Three proposed lower bounds for Fe¹²⁺

In atomic units and in the continuum, 14 electrons around a fixed charge 26 have H = Σ (pᵢ²/2 − 26/rᵢ) + Σ 1/rᵢⱼ, with 91 pairs. E is the lowest energy.
Test these claims.
(a) The shells hold 2, 8, 4. Each electron is screened by those in lower shells and by half of the others in its own, so E ≥ −2·25.5²/2 − 8·20.5²/8 − 4·14.5²/18.
(b) 1/rᵢⱼ ≥ 1/(rᵢ + rⱼ) ≥ (1/rᵢ + 1/rⱼ)/4 reduces the nuclear charge by 13/4, and filling shells gives E ≥ −22.75²·(2 + 8/4 + 4/9)/2.
(c) The shells up to n hold about 2n³/3 electrons and each full one binds by 26², so E ≥ −26²·21^(1/3).

Final and intermediate bounds are rounded outwards (lower ones down, upper ones up) unless marked otherwise. Gaps come from the printed bounds.

1. A trial state. For this bound, take the filling 1s² 2p⁶ 2s² 3d⁴, which needn't be the atom's own. Average over determinants and drop exchange. By Newton's theorem each pair repels by at most ⟨1/r⟩ of its later member, so each subshell sees a point charge Z* and can be hydrogenic. Within a nodeless one there is a further factor 1 − C(4n, 2n)/16ⁿ, at most 5/8 for 1s, 0.73 for 2p and 0.78 for 3d. Some combination of hydrogenic 1s and 2s is orthogonal to the 1s already chosen, and serves as 2s with energy at most −Z*²/8.
1s²: Z* = 26 − 5/16 = 25.6875, energy −2·25.6875²/2 ≤ −659.8
2p⁶: Z* = 26 − 2 − 2.5·0.73 = 22.175, energy −6·22.175²/8 ≤ −368.7
2s²: Z* = 26 − 8 − 0.5 = 17.5, energy −2·17.5²/8 ≤ −76.5
3d⁴: Z* = 26 − 10 − 1.5·0.78 = 14.83, energy −4·14.83²/18 ≤ −48.8
The sum gives E ≤ −1153.8.

2. A bound that holds. Without repulsion the levels −338/n² fill as 2, 8, 4, so E ≥ −338·(2 + 8/4 + 4/9) = −13520/9 ≥ −1502.3.

3. The claims.
(a) comes to −1117.3 (rounded down), and is false: the trial state lies at least 36.5 below it. Newton's theorem makes that the most screening, not the least, so the number is an upper bound.
(b) comes to −1150.2 (rounded down), and is false: the trial state lies at least 3.6 below it. The second inequality is reversed: at the radii 1/26 and 9/26 its sides are 2.60 and 7.22.
(c) comes to −1865.1 (rounded down), and is sound. The shells up to n hold n(n + 1)(2n + 1)/3, which is more, so the estimate errs on the safe side: exact filling gives −338·(2 + 8/4 + 4/9) ≥ −1502.3.

Result: −1502.3 ≤ E ≤ −1153.8. Relative to the trial state's total binding, 1153.8, the gaps are 30.2% (no repulsion) and 61.6% (claim (c)).